An exotic atom with one p̄ and four K⁻ around a charge 10

One p̄ and four K⁻, with masses rounded to 15/8 and 1, move in the continuum around a fixed point charge, with Coulomb forces alone: H = Σ (pᵢ²/(2mᵢ) − 10/rᵢ) + Σ 1/rᵢⱼ. The K⁻ are bosons. Bound the lowest energy E.

Final and intermediate bounds are rounded outwards (lower ones down, upper ones up). Gaps come from the printed bounds.

1. No repulsion. The 1s orbitals have exponents 75/4 and 10 and energies −375/4 and −50, so E ≥ −375/4 − 4·50 = −293.75.

2. Pair projections. By Cauchy–Schwarz, 1/rᵢⱼ is at least 1/⟨rᵢⱼ⟩ times the projector on both being in 1s. For 1s exponents a and b, ⟨r⟩ = 3/(2a) + 3/(2b) − (3a² + 7ab + 3b²)/(2(a + b)³). With lengths in units of 1/10:
p̄K⁻: ⟨r⟩ = 3/(15/4) + 3/2 − (3·(15/8)² + 7·(15/8) + 3·1²)/(2·(23/8)³) ≤ 1.739, and 10/1.739 ≥ 5.750
K⁻K⁻: ⟨r⟩ = 35/16 ≤ 2.188, and 10/2.188 ≥ 4.570
Leaving 1s costs at least 70.31 for p̄ and 37.5 for K⁻. The projectors commute, so it's enough to list the extra energy by how many of each species stay in 1s:
(1, 4): 4·5.750 + 6·4.570 = 50.42
(1, 3): 37.5 + 3·5.750 + 3·4.570 = 68.46
(0, 4): 70.31 + 6·4.570 = 97.73
In all other cases the excitations alone cost more than the first row. The least is at (1, 4), so E ≥ −1175/4 + 50.42 = −243.33.

3. A trial state. The orbital e^(−ar) has ⟨p²⟩ = a² and ⟨1/r⟩ = a, and repels e^(−br) by ab(a² + 3ab + b²)/(a + b)³. Use e^(−18r) for p̄ and e^(−8.4r) for K⁻.
p̄: 18²/(15/4) − 10·18 = −93.6
K⁻: 8.4²/2 − 10·8.4 = −48.72
p̄K⁻: ⟨1/r⟩ = 18·8.4·(18² + 3·18·8.4 + 8.4²)/26.4³ ≤ 6.970
K⁻K⁻: ⟨1/r⟩ = 5·8.4/8 = 5.25
E ≤ −93.6 − 4·48.72 + 4·6.970 + 6·5.25 = −229.1.

Result: −243.33 ≤ E ≤ −229.1. The gap is 22.0% of the trial energy's rise above step 1, 64.65. The trial orbitals correspond to charges of about 9.60 for p̄ and 8.40 for K⁻.

Second case. One p̄ and four K⁻, with masses rounded to 15/8 and 1, move in the continuum around a fixed point charge, with Coulomb forces alone: H = Σ (pᵢ²/(2mᵢ) − 12/rᵢ) + Σ 1/rᵢⱼ.

1. No repulsion. The 1s orbitals have exponents 45/2 and 12 and energies −135 and −72, so E ≥ −135 − 4·72 = −423.

2. Pair projections. With lengths in units of 1/12:
p̄K⁻: ⟨r⟩ = 3/(15/4) + 3/2 − (3·(15/8)² + 7·(15/8) + 3·1²)/(2·(23/8)³) ≤ 1.739, and 12/1.739 ≥ 6.900
K⁻K⁻: ⟨r⟩ = 35/16 ≤ 2.188, and 12/2.188 ≥ 5.484
Leaving 1s costs at least 101.25 for p̄ and 54 for K⁻.
(1, 4): 4·6.900 + 6·5.484 = 60.504
(1, 3): 54 + 3·6.900 + 3·5.484 = 91.152
(0, 4): 101.25 + 6·5.484 = 134.154
In all other cases the excitations alone cost more than the first row. The least is at (1, 4), so E ≥ −423 + 60.504 ≥ −362.50.

3. A trial state. Use e^(−22r) for p̄ and e^(−10.4r) for K⁻.
p̄: 22²/(15/4) − 12·22 ≤ −134.93
K⁻: 10.4²/2 − 12·10.4 = −70.72
p̄K⁻: ⟨1/r⟩ = 22·10.4·(22² + 3·22·10.4 + 10.4²)/32.4³ ≤ 8.601
K⁻K⁻: ⟨1/r⟩ = 5·10.4/8 = 6.5
E ≤ −134.93 − 4·70.72 + 4·8.601 + 6·6.5 ≤ −344.40.

Result: −362.50 ≤ E ≤ −344.40. The gap is 23.0% of the trial energy's rise above step 1, 78.6. The trial orbitals correspond to charges of about 11.7 for p̄ and 10.4 for K⁻.

Third case. Two p̄ and three K⁻, with masses rounded to 15/8 and 1, move in the continuum around a fixed point charge, with Coulomb forces alone: H = Σ (pᵢ²/(2mᵢ) − 8/rᵢ) + Σ 1/rᵢⱼ. The p̄ are spin-½ fermions.

1. No repulsion. The 1s orbitals have exponents 15 and 8 and energies −60 and −32, so E ≥ −2·60 − 3·32 = −216.

2. Pair projections. With lengths in units of 1/8:
p̄p̄: ⟨r⟩ = 35/(16·(15/8)) ≤ 1.167, and 8/1.167 ≥ 6.855
p̄K⁻: ⟨r⟩ = 3/(15/4) + 3/2 − (3·(15/8)² + 7·(15/8) + 3·1²)/(2·(23/8)³) ≤ 1.739, and 8/1.739 ≥ 4.600
K⁻K⁻: ⟨r⟩ = 35/16 ≤ 2.188, and 8/2.188 ≥ 3.656
Leaving 1s costs at least 45 for p̄ and 24 for K⁻.
(2, 3): 6.855 + 6·4.600 + 3·3.656 = 45.423
(2, 2): 24 + 6.855 + 4·4.600 + 3.656 = 52.911
(1, 3): 45 + 3·4.600 + 3·3.656 = 69.768
In all other cases the excitations alone cost more than the first row. The least is at (2, 3), so E ≥ −216 + 45.423 ≥ −170.58.

3. A trial state. Use e^(−14r) for p̄ and e^(−6r) for K⁻, with opposite spins for the two p̄.
p̄: 14²/(15/4) − 8·14 ≤ −59.73
K⁻: 6²/2 − 8·6 = −30
p̄p̄: ⟨1/r⟩ = 5·14/8 = 8.75
p̄K⁻: ⟨1/r⟩ = 14·6·(14² + 3·14·6 + 6²)/20³ = 5.082
K⁻K⁻: ⟨1/r⟩ = 5·6/8 = 3.75
E ≤ −2·59.73 − 3·30 + 8.75 + 6·5.082 + 3·3.75 ≤ −158.96.

Result: −170.58 ≤ E ≤ −158.96. The gap is 20.4% of the trial energy's rise above step 1, 57.04. The trial orbitals correspond to charges of about 7.47 for p̄ and 6.00 for K⁻.

Fourth case. Two p̄ and three K⁻, with masses rounded to 15/8 and 1, move in the continuum around a fixed point charge, with Coulomb forces alone: H = Σ (pᵢ²/(2mᵢ) − 10/rᵢ) + Σ 1/rᵢⱼ. The p̄ are spin-½ fermions.

1. No repulsion. The 1s orbitals have exponents 75/4 and 10 and energies −375/4 and −50, so E ≥ −2·(375/4) − 3·50 = −337.5.

2. Pair projections. With lengths in units of 1/10:
p̄p̄: ⟨r⟩ = 35/(16·(15/8)) ≤ 1.167, and 10/1.167 ≥ 8.568
p̄K⁻: ⟨r⟩ = 3/(15/4) + 3/2 − (3·(15/8)² + 7·(15/8) + 3·1²)/(2·(23/8)³) ≤ 1.739, and 10/1.739 ≥ 5.750
K⁻K⁻: ⟨r⟩ = 35/16 ≤ 2.188, and 10/2.188 ≥ 4.570
Leaving 1s costs at least 70.31 for p̄ and 37.5 for K⁻.
(2, 3): 8.568 + 6·5.750 + 3·4.570 = 56.778
(2, 2): 37.5 + 8.568 + 4·5.750 + 4.570 = 73.638
(1, 3): 70.31 + 3·5.750 + 3·4.570 = 101.27
In all other cases the excitations alone cost more than the first row. The least is at (2, 3), so E ≥ −675/2 + 56.778 ≥ −280.73.

3. A trial state. Use e^(−18r) for p̄ and e^(−8r) for K⁻, with opposite spins for the two p̄.
p̄: 18²/(15/4) − 10·18 = −93.6
K⁻: 8²/2 − 10·8 = −48
p̄p̄: ⟨1/r⟩ = 5·18/8 = 11.25
p̄K⁻: ⟨1/r⟩ = 18·8·(18² + 3·18·8 + 8²)/26³ ≤ 6.719
K⁻K⁻: ⟨1/r⟩ = 5·8/8 = 5
E ≤ −2·93.6 − 3·48 + 11.25 + 6·6.719 + 3·5 ≤ −264.63.

Result: −280.73 ≤ E ≤ −264.63. The gap is 22.1% of the trial energy's rise above step 1, 72.87. The trial orbitals correspond to charges of about 9.60 for p̄ and 8.00 for K⁻.